Cluster expansion of a lattice gas on the layered tetragonal lattice: how to share the energy among clusters

The infinite layered tetragonal lattice consists of the integer points (x, y, z), with metric R² = 2x² + 2y² + 3z². Each site has an occupation n = 0 or 1, and H = Σ V nᵢnⱼ + Σ W nᵢnⱼnₖ − Σ μ nᵢ, counting each pair once, with couplings labelled by symmetry class. W₁ acts on every image of the right triangle (0,0,0), (1,0,0), (0,1,0) (4 per site). W₂ acts on every image of the right triangle (0,0,0), (1,0,0), (0,0,1) (8 per site).

class | R² | example | pairs per site
1 | 2 | (0,0,0) to (1,0,0) | 2
2 | 3 | (0,0,0) to (0,0,1) | 1

Bound the ground-state energy per site, E₀, for (V₁, V₂, W₁, W₂, μ) = (4, 2, 1, 1, 34), (4, −1, 1, −1, 7) and (5, 1, 1, 1, 34).

With spatial averages θ = ⟨n⟩, P = ⟨nᵢnⱼ⟩ and T = ⟨nᵢnⱼnₖ⟩, the energy per site is E = 2V₁P₁ + V₂P₂ + 4W₁T₁ + 8W₂T₂ − μθ. If a cluster's energy ε averages to E over its symmetry images, then E₀ ≥ min ε. Equal shares divide each coefficient by the number of such terms in the cluster. Optimized shares, from a linear program, move weight between terms that are congruent under the lattice's symmetries. Consistent marginals also allow differences of congruent products that are not in H, which average to zero too. Every bound is checked exactly on all states. The clusters need not be nested, and a site's letter also stands for its value.

sites | cluster | terms in θ, P₁, P₂, T₁, T₂ | states up to symmetry
7 | a (0,0,−1), b (0,−1,0), c (−1,0,0), d (0,0,0), e (1,0,0), f (0,1,0), g (0,0,1) | 7, 4, 2, 4, 8 | 36
8 | a (0,0,0), b (1,0,0), c (0,1,0), d (1,1,0), e (0,0,1), f (1,0,1), g (0,1,1), k (1,1,1) | 8, 8, 4, 8, 16 | 34
10 | a (0,−1,0), b (−1,0,0), c (0,0,0), d (1,0,0), e (0,1,0), f (0,−1,1), g (−1,0,1), k (0,0,1), l (1,0,1), m (0,1,1) | 10, 8, 5, 8, 16 | 123
12 | a (0,0,0), b (1,0,0), c (0,1,0), d (1,1,0), e (0,0,1), f (1,0,1), g (0,1,1), k (1,1,1), l (0,0,2), m (1,0,2), o (0,1,2), p (1,1,2) | 12, 12, 8, 12, 32 | 378

The 8-site cluster can be checked by hand. The table below lists its states up to symmetry, with their sums of the terms in θ, P₁, P₂, T₁, T₂, and their energies.
For (4, 2, 1, 1, 34), equal shares for (θ, P₁, P₂, T₁, T₂) are (−17/4, 1, 1/2, 1/2, 1/2), which gives ε₁ ≥ −35/2.
For (4, −1, 1, −1, 7), equal shares are (−7/8, 1, −1/4, 1/2, −1/2), which gives ε₂ ≥ −5.
For (5, 1, 1, 1, 34), equal shares are (−17/4, 5/4, 1/4, 1/2, 1/2), which gives ε₃ ≥ −17.

abcdefgk | sums of its terms | 4ε₁ | 8ε₂ | 4ε₃
00000000 | 0, 0, 0, 0, 0 | 0 | 0 | 0
00000001 | 1, 0, 0, 0, 0 | −17 | −7 | −17
00000011 | 2, 1, 0, 0, 0 | −30 | −6 | −29
00000110 | 2, 0, 0, 0, 0 | −34 | −14 | −34
00000111 | 3, 2, 0, 1, 0 | −41 | −1 | −39
00001111 | 4, 4, 0, 4, 0 | −44 | 20 | −40
00010001 | 2, 0, 1, 0, 0 | −32 | −16 | −33
00010010 | 2, 0, 0, 0, 0 | −34 | −14 | −34
00010011 | 3, 1, 1, 0, 1 | −43 | −19 | −43
00010110 | 3, 0, 0, 0, 0 | −51 | −21 | −51
00010111 | 4, 2, 1, 1, 2 | −52 | −18 | −51
00011000 | 2, 0, 0, 0, 0 | −34 | −14 | −34
00011001 | 3, 0, 1, 0, 0 | −49 | −23 | −50
00011010 | 3, 1, 0, 0, 0 | −47 | −13 | −46
00011011 | 4, 2, 1, 1, 1 | −54 | −14 | −53
00011110 | 4, 2, 0, 1, 0 | −58 | −8 | −56
00011111 | 5, 4, 1, 4, 2 | −55 | 3 | −52
00110011 | 4, 2, 2, 0, 4 | −48 | −32 | −48
00110101 | 4, 2, 1, 0, 2 | −54 | −22 | −53
00110110 | 4, 1, 1, 0, 1 | −60 | −26 | −60
00110111 | 5, 3, 2, 1, 5 | −57 | −31 | −56
00111100 | 4, 2, 0, 0, 0 | −60 | −12 | −58
00111101 | 5, 3, 1, 1, 2 | −65 | −17 | −63
00111111 | 6, 5, 2, 4, 6 | −58 | −14 | −55
01100110 | 4, 0, 2, 0, 0 | −64 | −32 | −66
01100111 | 5, 2, 2, 1, 2 | −67 | −27 | −67
01101001 | 4, 0, 0, 0, 0 | −68 | −28 | −68
01101011 | 5, 2, 1, 1, 2 | −69 | −25 | −68
01101111 | 6, 4, 2, 4, 4 | −66 | −14 | −64
01110111 | 6, 4, 3, 2, 8 | −60 | −40 | −59
01111011 | 6, 4, 2, 2, 6 | −66 | −30 | −64
01111110 | 6, 4, 2, 2, 4 | −70 | −22 | −68
01111111 | 7, 6, 3, 5, 10 | −59 | −27 | −56
11111111 | 8, 8, 4, 8, 16 | −48 | −32 | −44

For (4, 2, 1, 1, 34), take vacancies only at (0,0,0), with periods (1,1,1), (1,−1,1), (−1,1,1) (4-site cell, space group I4/mmm). Its moments (θ, P₁, P₂, T₁, T₂) are (3/4, 1/2, 1/2, 1/4, 1/4), so E₀ ≤ −35/2. The table gives a lowest state of each cluster under equal shares, and its lower bounds. Gaps, in brackets, are relative to the ordering energy (a uniformly random configuration’s energy minus this one’s), −13 + 35/2 = 9/2. Consistent marginals gain nothing over optimized shares on these clusters. An entry “same” repeats the bound to its left.

sites | lowest state | equal | optimized
7 | 1110111 | −204/7 (259%) | −92/5 (20%)
8 | 01111110 | −35/2 | same
10 | 1101111011 | −128/5 (180%) | −18 (11%)
12 | 011110010111 | −107/6 (7.4%) | −35/2

So E₀ = −35/2. On 7 sites equal shares pick 1110111, which, averaged over the cluster's symmetries, gives ⟨d⟩ = 0 but ⟨a⟩ = 1, although these are congruent.

For (4, −1, 1, −1, 7), take vacancies only at (0,0,0), with periods (0,0,1), (2,0,0), (0,2,0) (4-site cell, space group P4/mmm). Its moments are (3/4, 1/2, 3/4, 1/4, 1/2), so E₀ ≤ −5. Gaps, in brackets, are relative to the ordering energy, −9/4 + 5 = 11/4. Consistent marginals gain nothing over optimized shares on these clusters.

sites | lowest state | equal | optimized
7 | 1011101 | −6 (36%) | −16/3 (12%)
8 | 01110111 | −5 | same
10 | 1101111011 | −32/5 (51%) | −16/3 (12%)
12 | 011101110111 | −5 | same

So E₀ = −5. On 7 sites equal shares pick 1011101, which gives ⟨b⟩ = 1/2 but ⟨a⟩ = 1.

For (5, 1, 1, 1, 34), take particles only where x + y + z ≡ 0 mod 2 (2-site cell, space group I4/mmm). Its moments are (1/2, 0, 0, 0, 0), so E₀ ≤ −17. Gaps, in brackets, are relative to the ordering energy, −51/4 + 17 = 17/4. Consistent marginals gain nothing over optimized shares on these clusters.

sites | lowest state | equal | optimized
7 | 1110111 | −204/7 (286%) | −91/5 (28%)
8 | 01101001 | −17 | same
10 | 1101111011 | −132/5 (221%) | −53/3 (16%)
12 | 011110010111 | −209/12 (9.8%) | −17

So E₀ = −17.

The linear programs for the two largest clusters took 0.06 s on 10 sites and 0.2 s on 12 sites.